The spinless Salpeter equation for two quarks of mass 1.6 GeV in the Debye-screened Cornell potential

In the continuum in three dimensions (ħ = c = 1, r in GeV⁻¹), H = 2√(p² + 2.56) + V(r), with V = −0.5e^(−0.1r)/r + 2(1 − e^(−0.1r)). Bound the lowest level E for ℓ = 0, 1 and 2. Gaps are relative to the binding energy below 5.2.

Bounds are rounded outwards (lower ones down, upper ones up). Gaps and other percentages come from the printed numbers.

Two local substitutes for the root give lower bounds. One is Herbst's inequality, which in the sector ℓ is |p| ≥ C/r with C = 2Γ(ℓ/2 + 1)²/Γ(ℓ/2 + ½)². It's applied after √(p² + 2.56) ≥ s|p| + 1.6√(1 − s²) for any s in [0, 1]. The other uses that the square root is operator monotone: for any φ(r), 2.56 + p² ≥ M = 2.56 + φ′ + (2ℓ + 2)φ/r − φ², so H ≥ V + 2√M if M ≥ 0. From above, the root lies below each tangent (2.56 + p² + μ²)/(2μ), which gives a Schrödinger operator, and Ritz's method can take it exactly in momentum space. All bounds are proved in interval arithmetic. Brackets show the gap to the best bound on the other side.

For ℓ = 0, where the binding energy is about 1.68 (uncertified):
- With C = 2/π and s = 0.48, V + 0.96C/r ≥ 0.34, with its minimum at r ≈ 0.78, and the mass adds about 2.807, so E ≥ 3.14 (23%).
- φ = 0.5/r gives M = 0.25/r² + 2.56 and E ≥ 2.91 (36%), tightest at r ≈ 0.48.
- φ = 0.23/r + 1.08r/(1 + r) gives M = 0.1771/r² + 2.56 + 2.7432/(1 + r) − 1.08r/(1 + r)² − 1.1664r²/(1 + r)² and E ≥ 3.480 (2.4%), tightest at r ≈ 2.1.
- φ = 0.067/r + 1.153r/(1 + r) + 0.5e^(−2r) gives M = 0.062511/r² + 2.56 + 3.304498/(1 + r) − 1.153r/(1 + r)² − 1.329409r²/(1 + r)² + 0.933e^(−2r)/r − e^(−2r) − 1.153r e^(−2r)/(1 + r) − 0.25e^(−4r) and E ≥ 3.505 (0.94%), tightest at r ≈ 0.56 and 2.5.
- The best φ solves a Klein–Gordon problem: a validated node count shows 2.56 + p² ≥ max(3.5128 − V, 0)²/4, so E ≥ 3.5128 (0.48%).
- The nonrelativistic tangent μ = 1.6 adds 3.2 to the level of p²/1.6 + V, at most 0.36104, so E ≤ 3.5611 (2.9%).
- The tangent μ = 1.78 adds about 3.21820 to the level of p²/1.78 + V, at most 0.32569, so E ≤ 3.5439 (1.9%).
- The radial function e^(−0.86r) has ⟨V⟩ ≈ −0.07216 and ⟨p²⟩ = 0.7396, so Jensen's inequality would put its kinetic term below 3.63297. Its momentum density, ∝ p²/(p² + 0.7396)⁴, gives about 3.59608, so E ≤ 3.5240 (0.67%).
- Polynomials of 4, 6 and 8 terms times e^(−2.5r) give E ≤ 3.5451, 3.5222 and 3.5208 (1.4 s).
So 3.5128 ≤ E ≤ 3.5208, a gap of 0.48%. The last Ritz step gained 18% of that.

For ℓ = 1, where the binding energy is about 1.28 (uncertified):
- With C = π/2 and s = 0.41, V + 0.82C/r ≥ 0.797, with its minimum at r ≈ 2.2, and the mass adds about 2.919, so E ≥ 3.71 (16%).
- φ = 1.5/r gives M = 2.25/r² + 2.56 and E ≥ 3.69 (18%), tightest at r ≈ 2.1.
- φ = 0.09/r + 1.15r/(2 + r) gives M = 0.2619/r² + 2.56 + 5.543/(2 + r) − 1.15r/(2 + r)² − 1.3225r²/(2 + r)² and E ≥ 3.906 (0.99%), tightest at r ≈ 3.1.
- φ = 0.14/r + 1.27r/(2 + r) − 0.1264r e^(−0.5r) gives M = 0.4004/r² + 2.56 + 5.9944/(2 + r) − 0.596608e^(−0.5r) + 0.0632r e^(−0.5r) − 1.27r/(2 + r)² − 1.6129r²/(2 + r)² + 0.321056r²e^(−0.5r)/(2 + r) − 0.01597696r²e^(−r) and E ≥ 3.9166 (0.16%), tightest at r ≈ 1.4 and 3.7.
- The best φ gives E ≥ 3.91809 (0.043%).
- The nonrelativistic tangent μ = 1.6 adds 3.2 to the level of p²/1.6 + V, at most 0.742228, so E ≤ 3.94223 (1.9%).
- The tangent μ = 1.76 adds about 3.214545 to the level of p²/1.76 + V, at most 0.712321, so E ≤ 3.92687 (0.69%).
- The radial function r e^(−0.78r) has ⟨V⟩ ≈ 0.381982 and ⟨p²⟩ = 0.6084, so Jensen's inequality would put its kinetic term below 3.560000. Its momentum density, ∝ p⁴/(p² + 0.6084)⁶, gives about 3.544483, so E ≤ 3.92647 (0.65%).
- Polynomials of 4, 6 and 8 terms times r e^(−1.5r) give E ≤ 3.9188590, 3.9186421 and 3.9186420 (1.7 s).
So 3.91809 ≤ E ≤ 3.9186420, a gap of 0.043%. The last Ritz step gained under 0.1% of that.

For ℓ = 2, where the binding energy is about 1.04 (uncertified):
- With C = 8/π and s = 0.43, V + 0.86C/r ≥ 1.115, with its minimum at r ≈ 3.5, and the mass adds about 2.889, so E ≥ 4.00 (15%).
- φ = 2.5/r gives M = 6.25/r² + 2.56 and E ≥ 3.99 (16%), tightest at r ≈ 3.4.
- φ = 0.3/r + 1.066r/√(25 + r²) gives M = 1.41/r² + 2.56 + 6.8224/√(25 + r²) − 1.136356r²/(25 + r²) − 1.066r²/(25 + r²)^(3/2) and E ≥ 4.1541 (0.32%), tightest at r ≈ 2.3 and 5.2.
- φ = 0.05/r + 1.123r/√(25 + r²) + 0.36r e^(−r) gives M = 0.2475/r² + 2.56 + 7.7487/√(25 + r²) − 1.261129r²/(25 + r²) − 1.123r²/(25 + r²)^(3/2) + 2.484e^(−r) − 0.36r e^(−r) − 0.80856r²e^(−r)/√(25 + r²) − 0.1296r²e^(−2r) and E ≥ 4.1557 (0.17%), tightest at r ≈ 2.8 and 5.6.
- The best φ gives E ≥ 4.15716 (0.028%).
- The nonrelativistic tangent μ = 1.6 adds 3.2 to the level of p²/1.6 + V, at most 0.981252, so E ≤ 4.18126 (2.3%).
- The tangent μ = 1.78 adds about 3.218202 to the level of p²/1.78 + V, at most 0.945529, so E ≤ 4.16374 (0.63%).
- The radial function r² e^(−0.79r) has ⟨V⟩ ≈ 0.607329 and ⟨p²⟩ = 0.6241, so Jensen's inequality would put its kinetic term below 3.568810. Its momentum density, ∝ p⁶/(p² + 0.6241)⁸, gives about 3.557725, so E ≤ 4.16506 (0.76%).
- Polynomials of 4, 6 and 8 terms times r² e^(−1.5r) give E ≤ 4.1582664, 4.1574481 and 4.1574479 (2.0 s).
So 4.15716 ≤ E ≤ 4.1574479, a gap of 0.028%. The last Ritz step gained under 0.1% of that.

The step from ℓ = 0 to ℓ = 1 is therefore between 0.3972 and 0.4059 GeV.